Certified correlations of the spin-½ XXZ two-leg ladder

Each cell n ∈ ℤ has spins aₙ and bₙ of length ½ (ħ = 1), and

H = Σₙ [aˣₙaˣₙ₊₁ + aʸₙaʸₙ₊₁ + bˣₙbˣₙ₊₁ + bʸₙbʸₙ₊₁ + 0.25 (aᶻₙaᶻₙ₊₁ + bᶻₙbᶻₙ₊₁) + 0.5 (aˣₙbˣₙ + aʸₙbʸₙ) + 0.125 aᶻₙbᶻₙ].

Bound the mean of O = bˣₙaˣₙ₊₁ + bʸₙaʸₙ₊₁, averaged over n, in every ground state, and then other correlations.

Bounds are rounded outwards (lower ones down, upper ones up). Widths come from the printed bounds.

The spectrum of O runs from −0.5 to 0.5. A matrix-product state of bond dimension χ = 48 has energy at most U = −0.7783 per cell. A ground state of H is a trial state for H + tΣₙO, so if that operator's energy is at least L(t), then t⟨O⟩ ≥ L(t) − U.

For t = 2, that operator is the sum of the translates of

K = aˣ₁aˣ₂ + aʸ₁aʸ₂ + bˣ₁bˣ₂ + bʸ₁bʸ₂ + 0.25 aᶻ₁aᶻ₂ + 0.25 bᶻ₁bᶻ₂ + 0.25 (aˣ₁bˣ₁ + aʸ₁bʸ₁) + 0.25 (aˣ₂bˣ₂ + aʸ₂bʸ₂) + 0.0625 aᶻ₁bᶻ₁ + 0.0625 aᶻ₂bᶻ₂ + 2 (bˣ₁aˣ₂ + bʸ₁aʸ₂).

The sectors of K begin at −1.367 for total Sᶻ = 0, −1.125 for ±1 and 0.15625 for ±2. So ⟨O⟩ ≥ (−1.367 + 0.7783)/2 ≥ −0.295.

For t = −2, take

K = 0.68 (aˣ₁aˣ₂ + aʸ₁aʸ₂) + 0.32 (aˣ₂aˣ₃ + aʸ₂aʸ₃) + bˣ₁bˣ₂ + bʸ₁bʸ₂ − 0.42 aᶻ₁aᶻ₂ + 0.67 aᶻ₂aᶻ₃ + 0.25 bᶻ₁bᶻ₂ + 1.5 (aˣ₁bˣ₁ + aʸ₁bʸ₁) − (aˣ₂bˣ₂ + aʸ₂bʸ₂) − 1.52 aᶻ₁bᶻ₁ + 1.645 aᶻ₂bᶻ₂ − 1.38 (bˣ₁aˣ₂ + bʸ₁aʸ₂) − 0.62 (bˣ₂aˣ₃ + bʸ₂aʸ₃).

The sectors of K begin at −1.4454 for total Sᶻ = ±½, −1.362 for ±3/2 and 0.15625 for ±5/2. So ⟨O⟩ ≤ (−1.446 + 0.7783)/(−2) ≤ 0.334.

Averaged over translations, any state's density matrix on the consecutive sites a₁, b₁, a₂, b₂, a₃, b₃, a₄, b₄ (written a₁…b₄) has equal marginals on its first and last six spins. Minimizing the energy over all such matrices, at round values of t picked with hindsight from the optimization below, gives:

t | L(t) | ⟨O⟩
−2 | −1.399 | ≤ 0.311
−1 | −1.074 | ≤ 0.296
−0.5 | −0.939 | ≤ 0.322
0.2 | −0.7981 | ≥ −0.099
0.5 | −0.777 | ≥ 0.002
1 | −0.841 | ≥ −0.063

With t optimized for each side, and shown rounded, the interval closes as follows. Each row rests on separate certificates, which are not printed. Widths are fractions of the operator's spectral range.

best cluster tried of each length, by L(0) | L(0) | best t (lower, upper) | ⟨O⟩ | width | time
a₁…b₂ | −1.152 | 1.902, −3.24 | −0.294 to 0.397 | 69% | 0.05 s
a₁…a₃ | −0.979 | 1.355, −1.97 | −0.188 to 0.334 | 52% | 0.06 s
b₁…a₄ | −0.838 | 0.51, −1.4 | −0.007 to 0.324 | 33% | 0.1 s
a₁…a₄ | −0.830 | 0.497, −1.07 | 0.003 to 0.296 | 29% | 0.2 s
a₁…b₄ | −0.830 | 0.497, −1.07 | 0.003 to 0.296 | 29% | 0.5 s

Without any U, a₁…b₄ allows −0.5 to 0.5; with U = −0.62499 (χ = 1), −0.216 to 0.384; with U = −0.701 (χ = 2), −0.123 to 0.349; with U = −0.7711 (χ = 4), −0.011 to 0.302.

The same method bounds other means. The last two columns, from the density matrix that gives L(0) and from the trial state, are uncertified.

operator | spectral range | proved on a₁…b₄ | width | at L(0) | trial state
aˣₙaˣₙ₊₁ + aʸₙaʸₙ₊₁ | 1 | −0.354 to −0.269 | 8.5% | −0.334 | −0.305
aᶻₙaᶻₙ₊₁ | 0.5 | −0.182 to −0.042 | 28% | −0.112 | −0.090
aˣₙbˣₙ + aʸₙbʸₙ | 1 | −0.337 to −0.010 | 33% | −0.202 | −0.236
aᶻₙbᶻₙ | 0.5 | −0.123 to 0.055 | 36% | −0.035 | −0.039
bᶻₙaᶻₙ₊₁ | 0.5 | −0.077 to 0.086 | 33% | 0.004 | 0.003
bˣₙaˣₙ₊₁ + bʸₙaʸₙ₊₁ | 1 | 0.003 to 0.296 | 29% | 0.180 | 0.203
bᶻₙaᶻₙ₊₂ | 0.5 | −0.092 to 0.070 | 32% | −0.012 | −0.007
bˣₙaˣₙ₊₂ + bʸₙaʸₙ₊₂ | 1 | −0.293 to 0.006 | 30% | −0.175 | −0.182
aᶻₙaᶻₙ₊₂ | 0.5 | −0.104 to 0.130 | 47% | 0.014 | 0.005

These averages over n have consequences. The spins aₙ and aₙ₊₁ are entangled for at least some n, as −0.269 < −0.25, the limit for separable states. The signs of ⟨aᶻₙbᶻₙ⟩, ⟨bᶻₙaᶻₙ₊₁⟩, ⟨bᶻₙaᶻₙ₊₂⟩, ⟨bˣₙaˣₙ₊₂ + bʸₙaʸₙ₊₂⟩ and ⟨aᶻₙaᶻₙ₊₂⟩ stay open.